Three different atoms in a one-dimensional trap

Atoms A, B and C of masses 1, 4 and 3 move on a continuous line, each in a harmonic trap with ħ = ω = 1. Pairs repel by gδ(x − x′), with g(AB) = 2, g(AC) = 1 and g(BC) = 1. E is the lowest level of odd parity of the internal motion, without the centre of mass's ½.

Bounds are rounded outwards (lower ones down, upper ones up). Gaps come from the printed numbers.

In mass-scaled coordinates this is a plane oscillator, where a pair of reduced mass μ makes a δ line of strength γ = g√μ: 2√(4/5) = 1.7889 for AB, 1√(3/4) = 0.86603 for AC and 1√(12/7) = 1.3093 for BC. Each ordering fills a wedge of angle φ, with cos²φ = (4/5) × (3/4)/1² = 3/5 (39.232°) for BAC, cos²φ = (4/5) × (12/7)/4² = 3/35 (72.976°) for ABC and cos²φ = (3/4) × (12/7)/3² = 1/7 (67.792°) for ACB. Free levels are 2, 2, 4, 4, 4, 4, 6, 6, …, and hard cores on all three pairs give 1 + 180°/72.976° in ABC, so 2 ≤ E ≤ 3.467.

In the free states with (1, 0) and (0, 1) quanta along and across AB, √π V = 1.7889 × [[1, 0], [0, 0]] + 0.86603 × [[3/5, 0.4899], [0.4899, 2/5]] + 1.3093 × [[3/35, −0.2799], [−0.2799, 32/35]] ≈ [[2.421, 0.058], [0.058, 1.543]], with eigenvalues 1.539 and 2.425, so first order estimates 2 + 1.539/√π = 2.868.

Weinstein weakens each line by letting it act on only n Hermite modes. With G their free resolvent, each negative eigenvalue of 1/γ + G(ε) is a level lifted above ε. Take ε = 2.6 and the mode x exp(−x²/2), which leaves 1.1 for the motion across. On one line G = Γ(−0.3)/2Γ(0.2) = −0.47125. Between lines whose directions differ by θ, √π G = Σⱼ C(2j, j) 4⁻ʲ cos²ʲ⁻¹θ (cos²θ − 2j sin²θ)/(2j + 2 − ε):
AB and AC, θ = 39.232°: √(3/5) × [−1/0.6 − (1/10)/1.4 − (9/40)/3.4 − (81/400)/5.4 − (2457/16000)/7.4 + …], so the whole series gives G = −0.82554
AB and BC, θ = 72.976°: √(3/35) × [−1/0.6 − (61/70)/1.4 − (45/392)/3.4 − (243/19600)/5.4 − 0.00124/7.4 + …], so G = −0.38410
AC and BC, θ = 180° − 67.792°: −√(1/7) × [−1/0.6 − (11/14)/1.4 − (69/392)/3.4 − (25/784)/5.4 − 0.00535/7.4 + …], so G = 0.48756.
On AB, AC and BC, 1/γ + G = [[0.55902 − 0.47125, −0.82554, −0.38410], [−0.82554, 1.15470 − 0.47125, 0.48756], [−0.38410, 0.48756, 0.76376 − 0.47125]], with eigenvalues −0.494, −0.0074 and 1.57. Of two free levels under 2.6, none can stay, so E ≥ 2.6. At 2.65, [[0.169, −0.771, −0.367], [−0.771, 0.765, 0.465], [−0.367, 0.465, 0.374]] lifts one of two, too few.

Rayleigh–Ritz with polynomials in each wedge's polar coordinates gives upper bounds. Gaps are relative to the shift from 2, about 0.606.
n | trial functions | lower | upper | gap | time
1 | 6 | 2.603 | 2.689 | 14% | 0.12 s
2 | 18 | 2.6057 | 2.6070 | 0.21% | 0.14 s
4 | 60 | 2.606033 | 2.606085 | 0.0086% | 0.18 s
8 | 126 | 2.6060742 | 2.6060823 | 0.0013% | 0.29 s
16 | 270 | 2.6060808 | 2.6060822 | 0.00023% | 0.56 s
32 | 432 | 2.60608196 | 2.60608220 | 4.0×10⁻⁵% | 1.3 s
So 2.60608196 ≤ E ≤ 2.60608220. Eight modes give 2.234 without AB (whose trial ⟨V⟩ is 0.011), 2.336 without AC (whose trial ⟨V⟩ is 0.089) and 2.095 without BC (whose trial ⟨V⟩ is 0.308).

The same methods enclose the other low levels of this symmetry.
level | free | bounds (lower at n = 8) | all cores hard
second | 2 | [2.852291, 2.852313] | 1 + 180°/67.792° ≈ 3.655 in ACB
third | 4 | [4.265068, 4.265072] | 3 + 180°/72.976° ≈ 5.467 in ABC
fourth | 4 | [4.530927, 4.530950] | 1 + 180°/39.232° ≈ 5.588 in BAC
fifth | 4 | [4.781422, 4.781479] | 3 + 180°/67.792° ≈ 5.655 in ACB
sixth | 4 | [4.828526, 4.828540] | 1 + 360°/72.976° ≈ 5.933 in ABC

Scaling all couplings:
g(AB), g(AC), g(BC) | lower at n = 16 | upper
0.2, 0.1, 0.1 | 2.0835486 | 2.0835487
1, 0.5, 0.5 | 2.3597594 | 2.3597598
4, 2, 2 | 2.9028994 | 2.9029036
20, 10, 10 | 3.353776 | 3.353788